Weighted Anderson clusters for the spin-½ Heisenberg chain with four-spin exchange

Each site n ∈ ℤ has a spin Sₙ of length ½ (ħ = 1), and

H = Σₙ [Sₙ·Sₙ₊₁ − 2 (Sₙ·Sₙ₊₁)(Sₙ₊₂·Sₙ₊₃)].

Bound the ground-state energy per site, e, by sharing each coupling among its copies in a finite cluster, equally and then optimally.

Gaps come from the printed, rounded bounds.

If the translates of K add up to H, then e is at least K's lowest level. All bounds are verified and rounded outwards. On S₁…S₄, equal shares give

K = (1/3) (S₁·S₂ + S₂·S₃ + S₃·S₄) − 2 (S₁·S₂)(S₃·S₄).

For total spin 0, with S₁ + S₂ of length 0 or 1, the matrix is [[−13/8, √3/12], [√3/12, −1/8]]. The sectors of K begin at −(21 + 4√21)/24 ≈ −1.639 for total spin 0 (2 multiplets), −0.145 for 1 (3) and 0.125 for 2 (1). So e ≥ −1.639.

The lowest multiplet has ⟨S₁·S₂⟩ = −0.74, ⟨S₂·S₃⟩ = −0.09 and ⟨S₃·S₄⟩ = −0.74. To first order, moving part of a positive coupling to a copy with a higher mean raises the level. Optimizing and rounding gives

K = S₂·S₃ − 2 (S₁·S₂)(S₃·S₄).

For total spin 0, with S₁ + S₂ of length 0 or 1, the matrix is [[−9/8, √3/4], [√3/4, −5/8]]. The sectors of K begin at −1.375 for total spin 0, −0.684 for 1 and 0.125 for 2. So e ≥ −1.375.

Matrix-product states of bond dimension χ give e ≤ −0.945 (χ = 2), −0.985 (χ = 4), −0.990 (χ = 8) and −0.991 (χ = 16 to 48). The table has each cluster's lower bound with equal shares, that level's total spin, and the bound with optimized shares. A gap is the distance to −0.991 as a fraction of |e| ≈ 0.991.

cluster | states | equal shares | total spin | gap | optimized | gap | time
S₁…S₄ | 16 | −1.639 | 0 | 65% | −1.375 | 39% | 0.01 s
S₁…S₅ | 32 | −1.125 | ½ | 14% | −1.125 | 14% | 0.01 s
S₁…S₆ | 64 | −1.245 | 0 | 26% | −1.125 | 14% | 0.02 s
S₁…S₇ | 128 | −1.071 | ½ | 8.1% | −1.059 | 6.9% | 0.04 s
S₁…S₈ | 256 | −1.148 | 0 | 16% | −1.059 | 6.9% | 0.1 s
S₁…S₉ | 512 | −1.052 | ½ | 6.2% | −1.035 | 4.4% | 0.1 s
S₁…S₁₀ | 1024 | −1.106 | 0 | 12% | −1.034 | 4.3% | 0.5 s
S₁…S₁₁ | 2048 | −1.042 | ½ | 5.1% | −1.021 | 3.0% | 0.2 s
S₁…S₁₂ | 4096 | −1.082 | 0 | 9.2% | −1.020 | 2.9% | 3 s
S₁…S₁₃ | 8192 | −1.035 | ½ | 4.4% | −1.013 | 2.2% | 3 s
S₁…S₁₄ | 16384 | −1.066 | 0 | 7.6% | −1.013 (unconverged) | 2.2% | 10 s

So −1.013 ≤ e ≤ −0.991. The lower bound comes from the row S₁…S₁₃, by a separate certificate that is not printed. Optimized, S₁…S₁₀ already beats the −1.035 of 13 spins with equal shares. On S₁…S₁₁ optimizing gains 0.021. With the rest kept equal, reweighting Sₙ·Sₙ₊₁ alone recovers 90% of the unrounded gain; (Sₙ·Sₙ₊₁)(Sₙ₊₂·Sₙ₊₃) alone, 77% (separate gains need not add up).

On S₁…S₁₃, the rounded shares below, listed from left to right, prove e ≥ −1.014. This cluster's −1.013 in the table above uses the shares before rounding. At the optimum, some state of the lowest level gives all copies of a term one mean. The means are uncertified.

term | copies' means at equal shares | new shares | common mean at the optimum | trial state
Sₙ·Sₙ₊₁ | −0.58, −0.33, −0.53, −0.35, −0.47, −0.41, −0.41, −0.47, −0.35, −0.53, −0.33, −0.58 | −0.01, 0.02, 0.06, 0.11, 0.16, 0.16, 0.16, 0.15, 0.12, 0.06, 0.02, −0.01 | −0.432 | −0.427
(Sₙ·Sₙ₊₁)(Sₙ₊₂·Sₙ₊₃) | 0.39, 0.22, 0.34, 0.24, 0.29, 0.29, 0.24, 0.34, 0.22, 0.39 | −0.12, −0.15, −0.18, −0.26, −0.29, −0.29, −0.26, −0.18, −0.15, −0.12 | 0.290 | 0.282

Periodic rings have the uncertified energies per site −1.0118 for 14 sites (inside [−1.013, −0.991]), −0.9539 for 15 (above) and −1.0069 for 16 (inside).

With coupling J on (Sₙ·Sₙ₊₁)(Sₙ₊₂·Sₙ₊₃), the cluster S₁…S₄ has these rounded best shares. The upper bounds use χ ≤ 16.

J | equal-share bound | shares of Sₙ·Sₙ₊₁ | e ≥ | e ≤
−0.5 | −0.809 | 0.2, 0.6, 0.2 | −0.720 | −0.575
−1 | −1.083 | 0.125, 0.75, 0.125 | −0.9375 | −0.711
−3 | −2.198 | −0.125, 1.25, −0.125 | −1.8125 | −1.275
−4 | −2.759 | −0.25, 1.5, −0.25 | −2.25 | −1.561